Density-matrix conditions for [12]annulene in the Hubbard model

The molecule is C₁₂H₁₂, with the SMILES C1=CC=CC=CC=CC=CC=C1. Its 12 carbons, numbered in that order, have one π orbital each, and the 12 bonds are 1–2–…–12 and 1–12. The Hamiltonian is H = −t Σ hᵢⱼ + U Σ nᵢ↑nᵢ↓, where hᵢⱼ = Σσ (c†ᵢσ cⱼσ + h.c.) hops along a bond. Here t = 1 and U = 3, so energies are in units of t.

We bound E₀, the lowest energy of this finite lattice model with 12 π electrons and any spin, by minimizing ⟨H⟩ under conditions that every two-electron density matrix obeys. The dual solutions are verified in interval arithmetic.

Bounds are rounded outwards (lower ones down, upper ones up, after a tiny safety margin that can shift even round values). Gaps, gains and their percentages come from the printed numbers.

The Hückel levels are ±2, ±1.732 (twice), ±1 (twice) and 0 (twice), so 12 free electrons leave an open shell, with two in the two orbitals at 0. The best determinant found, which breaks spin symmetry with |n↑ − n↓| up to 0.62, gives E₀ ≤ −7.137 and a Lanczos vector of spin 0 over 853,776 determinants gives E₀ ≤ −8.282, a correlation energy of 1.145.

Averaged over spin rotations and the 24 permutations of the atoms that preserve H, the one- and two-electron density matrices have 287 distinct entries, which fix ⟨H⟩ and are tied by ⟨Σnᵢ⟩ = 12 and ⟨c†c(Σnᵢ − 12)⟩ = 0. Condition D asks for ⟨A†A⟩ ≥ 0 for every combination A of products cc, which gives blocks of 78 singlet and 66 triplet pairs. Alone, it lets all 66 electron pairs take the ground state of two electrons with the one-body terms divided by 11. That energy is at least −0.3518 for a singlet and −0.3393 for a triplet, so E₀ ≥ 66×(−0.3518) = −23.2188. This puts 9.81 electrons in one orbital.

Q does the same for c†c†, and G for c†c less a constant, with 144 charge and 144 spin operators. T1 and T2 ask for ⟨A†A + AA†⟩ ≥ 0 with A made of ccc or of c†cc, in which three-electron terms cancel. Here their terms lie on at most two atoms or on one of the 12 connected triples. Symmetry splits the blocks further.

conditions | largest block | seconds | E₀ ≥ | gap/correlation energy
DQ | 24 | 0.9 | −11.139 | 250%
DG | 36 | 3.1 | −8.794 | 45%
DQG | 36 | 3.6 | −8.717 | 38%
DQG + T1 | 39 | 4.1 | −8.639 | 31%
DQG + T2 terms within a bond | 36 | 3.6 | −8.717 | 38%
DQG + T2 terms on any two atoms | 102 | 6.1 | −8.568 | 25%
DQG + T1 + T2 | 120 | 7.9 | −8.465 | 16%

The optima found violate the missing conditions by these lowest eigenvalues, for A with a unit vector of coefficients over distinct products of spin orbitals.

optimum | Q (singlet, triplet) | G (charge, spin) | T1 (spin ½, 3/2) | T2 (spin ½, 3/2)
D | −4.4, −4.4 | −15, −49 | −2.2, −1.3 | −13, −11
DQ | imposed | −0.75, −0.50 | −0.074, −0.016 | −0.69, −0.52
DG | −0.068, −0.025 | imposed | −0.027, ≥ 0 | −0.031, −0.019
DQG | imposed | imposed | −0.012, ≥ 0 | −0.023, −0.022
DQG + T1 | imposed | imposed | imposed | −0.017, −0.026

A most violated T2 operator at the DQG optimum has 39%, 58% and 3% of its weight on one, two and three atoms. Of the 0.252 that T1 and T2 gain together, T1 alone brings 31% and T2 within bonds 0%. Taking one block out of DQG lowers its unrounded bound by 0.338 for G's spin block, 0.131 for G's charge block, 0.053 for D's singlets and 0.053 for Q's singlets, and by under 0.001 for D's triplets or Q's triplets. Some of the uncertified optimal moments compare with the symmetry-averaged trial state's as follows.

moment | DQ | DQG | all five | trial state
⟨n₁↑n₁↓⟩ | 0.061 | 0.115 | 0.125 | 0.129
⟨h₁₂⟩ | 1.111 | 1.072 | 1.080 | 1.078
⟨S₁·S₂⟩ | −0.683 | −0.313 | −0.294 | −0.291
natural occupation 5 | 1.893 | 1.809 | 1.840 | 1.808
natural occupation 6 | 1.000 | 1.000 | 1.000 | 1.000
natural occupation 7 | 1.000 | 1.000 | 1.000 | 1.000
natural occupation 8 | 0.107 | 0.191 | 0.160 | 0.192

As U varies, the first three rungs give these lower bounds.

U | best determinant | trial spin | E₀ ≤ | DQ | DG | DQG | last gap/correlation energy
−4 | −29.629 | 0 | −30.920 | −264.001 | −31.598 | −31.494 | 44%
1 | −12.047 | 0 | −12.249 | −13.066 | −12.349 | −12.331 | 41%
2 | −9.337 | 0 | −10.041 | −11.961 | −10.345 | −10.295 | 36%
4 | −5.629 | 0 | −6.920 | −10.478 | −7.587 | −7.494 | 44%
8 | −2.953 | 0 | −3.962 | −8.675 | −4.754 | −4.674 | 71%
16 | −1.494 | 0 | −2.065 | −6.702 | −2.651 | −2.607 | 95%